Particular solutions in a convex hexagon

The vertices are A(9, 0), B(10, 3), C(10, 4), D(7, 5), E(2, 6) and F(0, 1), anticlockwise. Enclose the lowest eigenvalues of the continuum −∇² with hard walls.

Bounds are rounded outwards (lower ones down, upper ones up), and the relative error ε is rounded up.

In polar coordinates about a corner, with θ = 0 on the next side and continuous across the polygon, write [ν] = J_ν(0.741r) sin νθ. If ν is a multiple of 180°/angle, this vanishes on both adjacent sides. The sum u of the terms below solves −∇²u = 0.741²u exactly, and is fitted to be small on the walls. Every fit starts from an accurate finite-element estimate of the level.

corner | angle | terms | r, θ at (5, 3) | value there
A | 102.09° | 0.64[1.763] + 1.25[3.526] | 5.000, 71.6° | −0.18758
B | 161.57° | −0.96[1.114] − 0.13[2.228] − 0.99[3.342] | 5.000, 90.0° | 0.21505
C | 108.43° | 0.1[1.660] − 2.7[3.320] | 5.099, 29.7° | −0.95650
D | 172.87° | 1.59[1.041] + 0.58[2.082] + 0.63[3.124] | 2.828, 56.3° | 0.95785
E | 100.49° | 1.75[1.791] − 0.4[3.582] | 4.243, 66.8° | 0.81212
F | 74.54° | 0.39[2.415] | 5.385, 28.1° | 0.15757

side | u at its midpoint, corner by corner | proved bound on its size along the side
AB | 0.135 + 0.191 − 0.258 − 0.045 = 0.023 | 0.028
BC | 0.055 + 0.099 − 0.067 − 0.084 = 0.003 | 0.024
CD | 0.5311 − 0.4381 + 0.0150 − 0.1010 = 0.0070 | 0.012
DE | −0.2849 + 0.4018 − 0.2018 + 0.0949 = 0.0100 | 0.012
EF | −0.2731 + 0.1634 − 0.0847 + 0.1971 = 0.0027 | 0.016
FA | 0.013 − 0.218 − 0.016 + 0.204 = −0.017 | 0.031

On the disc of radius 2.35 about (5, 3), the angular mean of u is 0.9985 J₀(0.741r), whose square integrates to 0.9985²π×2.35²(J₀² + J₁²), with J₀ = 0.3740 and J₁ = 0.5798 at the rim. So ‖u‖ ≥ 2.86. Then ε = (wall maximum)√area/‖u‖ ≤ 0.031√42/2.86 ≤ 0.071, and Moler–Payne puts a level between 0.741²/(1 ± ε), in [0.512, 0.592]. It is λ₁, since finite elements prove λ₂ ≥ 0.942. Longer sums, with the wavenumber refitted, give:

terms | relative error ε | lower | upper | time
16 | 0.043 | 0.527 | 0.575 | 0.1 s
24 | 0.0061 | 0.5475 | 0.5544 | 0.2 s
32 | 0.00061 | 0.55061 | 0.55129 | 0.2 s
40 | 2.5×10⁻⁵ | 0.550940 | 0.550968 | 0.3 s
48 | 5.5×10⁻⁶ | 0.5509508 | 0.5509570 | 0.3 s

With one corner left out and all 32 terms placed at the others, ε is 0.012 without D (ν = 1.041), 0.0073 without B (ν = 1.114), 0.0041 without A (ν = 1.763), 0.0037 without E (ν = 1.791), 0.0032 without C (ν = 1.660) and 0.0013 without F (ν = 2.415).

Higher levels are enclosed in the same way, and numbered by finite-element bounds on their neighbours.

level | the one before ≤ | the next ≥ | ε, 48 terms | enclosure
2 | 0.551 | 1.56 | 7.2×10⁻⁶ | 0.950284 to 0.950299
3 | 0.951 | 1.77 | 3.5×10⁻⁵ | 1.58799 to 1.58811
4 | 1.59 | 2.19 | 9.7×10⁻⁶ | 1.796307 to 1.796343